Magnetization curves of an Ising model on the square lattice of alternating rows, with J₁, J₁′, J₁″ and J₃

The infinite square lattice of alternating rows consists of the integer points (x, y), of type A for even y and B for odd y, with metric R² = x² + y². Each site has a spin σ = ±1, and H = Σ J σᵢσⱼ, counting each pair once, with couplings labelled by symmetry class.

class | R² | example | pairs per site
1 | 1 | (0,0) to (0,1), A–B | 1
1′ | 1 | (0,0) to (1,0), A–A | 1/2
1″ | 1 | (0,1) to (1,1), B–B | 1/2
3 | 4 | (0,0) to (0,2), A–A, ends share 1 class-1 neighbour | 1/2

Bound the least energy per site E₀ at each magnetization M from 0 to 1, for (J₁, J₁′, J₁″, J₃) = (4, 2, 4, 1), (5, 5, 3, 1) and (6, 4, −1, −6).

With spatial averages M = ⟨σ⟩ and C = ⟨σᵢσⱼ⟩, the energy per site is E = J₁C₁ + (1/2)J₁′C₁′ + (1/2)J₁″C₁″ + (1/2)J₃C₃. An inequality that holds in every state of a small cluster can be averaged over all the cluster's symmetry images. That makes it a linear constraint on these moments in any configuration, periodic or not. Below, a, b, c, … are the values on a cluster's sites, in order, and brackets give the classes of their pairs. Coexisting domains of two structures attain the chord between their points (M, E). Kanamori's method proves a chord to be E₀ by writing E minus the chord as a sum of nonnegative terms. Overall M = (M_A + M_B)/2.

For (4, 2, 4, 1), E = 4C₁ + C₁′ + 2C₁″ + (1/2)C₃. A search of periodic cells suggests these structures, with moments (M_A, M_B, C₁, C₁′, C₁″, C₃):
I: σ = −1 only where x + y ≡ 0 mod 2 (4-site cell); (0, 0, −1, −1, −1, 1); M = 0, E = −13/2
II: σ = −1 only where 4x + y ≡ 0, 3, 5 mod 8 (8-site cell); (1/2, 0, −1/2, 0, −1, 0); M = 1/4, E = −4
III: σ = −1 only where 2x + y ≡ 1 mod 4 (4-site cell); (1, 0, 0, 1, −1, 1); M = 1/2, E = −1/2
IV: σ = +1 everywhere; (1, 1, 1, 1, 1, 1); M = 1, E = 15/2

On the pair a (0,0), b (1,0) [types AA; in class 1′], L₁ = ⟨(1−a)(1−b)⟩ = 1 − 2M_A + C₁′ ≥ 0.
On (0,0), (0,1) [types AB; in class 1], L₂ = ⟨(1−a)(1−b)⟩ = 1 − M_A − M_B + C₁ ≥ 0.
On (0,1), (1,1) [types BB; in class 1″], L₃ = ⟨(1−a)(1−b)⟩ = 1 − 2M_B + C₁″ ≥ 0.
On the straight row a (0,0), b (0,1), c (0,2) [types ABA; ab, bc in class 1; ac in 3], ⟨(a+b+c)²⟩ = 3 + 4C₁ + 2C₃ ≥ 1, as the sum is odd, so L₄ = 1 + 2C₁ + C₃ ≥ 0.
Chord I–II is exact, as E − (10M − 13/2) = L₁ + 3L₂ + L₃ + (1/2)L₄ + (1 + C₁″) ≥ 0.
On (0,0), (0,2) [types AA; in class 3], L₅ = ⟨(1−a)(1−b)⟩ = 1 − 2M_A + C₃ ≥ 0.
Chord II–III is exact, as E − (14M − 15/2) = L₁ + 4L₂ + (3/2)L₃ + (1/2)L₅ + (1/2)(1 + C₁″) ≥ 0.
Chord III–IV is exact, as E − (16M − 17/2) = L₁ + 4L₂ + 2L₃ + (1/2)L₅ + (1 − M_A) ≥ 0.

So in a field, with energy E − hM, M = 0 for 0 < h < 10, M = 1/4 for 10 < h < 14, M = 1/2 for 14 < h < 16 and M = 1 for h > 16. A linear program at fixed M also bounds E₀, starting from the range that the one-site moments leave each term alone (Fréchet's inequalities). The table gives its bound at the M of I, II and III as larger clusters are admitted, and the worst gap there, relative to the 13/2 by which I beats a random arrangement with the same M, which has E = 0.

M | 0 | 1/4 | 1/2 | gap
each term alone (Fréchet) | −15/2 | −4 | −1/2 | 15%
plus L on ≤ 3 sites | −13/2 | −4 | −1/2 | 0

For (5, 5, 3, 1), E = 5C₁ + (5/2)C₁′ + (3/2)C₁″ + (1/2)C₃. The candidates are:
I: M = 0, E = −17/2
V: σ = −1 only where 2x + y ≡ 0 mod 4 (4-site cell); (0, 1, 0, −1, 1, −1); M = 1/2, E = −3/2
IV: M = 1, E = 19/2

Chord I–V is exact, as E − (14M − 17/2) = (3/2)L₁ + 4L₂ + (3/2)L₃ + (1/2)L₄ + (1 + C₁′) ≥ 0.
Chord V–IV is exact, as E − (22M − 25/2) = (5/2)L₁ + 5L₂ + (3/2)L₃ + (1/2)L₅ + 3(1 − M_B) ≥ 0.
So M = 0 for 0 < h < 14, M = 1/2 for 14 < h < 22 and M = 1 for h > 22. At M = 0 the linear program's bound, with Fréchet's inequalities always kept, drops from −17/2 to −19/2 without L₄. No other single L matters there.

For (6, 4, −1, −6), E = 6C₁ + 2C₁′ − (1/2)C₁″ − 3C₃. The candidates are:
I: M = 0, E = −21/2
VI: σ = −1 only at (0,0), with periods (2,0), (0,2) (4-site cell); (0, 1, 0, −1, 1, 1); M = 1/2, E = −11/2
IV: M = 1, E = 9/2

On the square a (1,0), b (0,0), c (0,1), d (1,1) [types AABB; bc, da in 1; ab in 1′; cd in 1″], one of a ≠ b, b ≠ c, c = d, d ≠ a must fail. Their failure rates obey (1 + C₁′)/2 + 2(1 + C₁)/2 + (1 − C₁″)/2 ≥ 1, or L₆ = 2 + 2C₁ + C₁′ − C₁″ ≥ 0.
Chord I–VI is exact, as E − (10M − 21/2) = 5L₂ + (1/2)L₆ + (3/2)(1 + C₁′) + 3(1 − C₃) ≥ 0.
Chord VI–IV is exact, as E − (20M − 31/2) = 2L₁ + 6L₂ + 4(1 − M_B) + (1/2)(1 − C₁″) + 3(1 − C₃) ≥ 0.
So M = 0 for 0 < h < 10, M = 1/2 for 10 < h < 20 and M = 1 for h > 20. At M = 0 the linear program's bound drops from −21/2 to −23/2 without L₆. No other single L matters there.

The searches whose results were kept took under 0.01 s, with candidate clusters and inequalities already listed.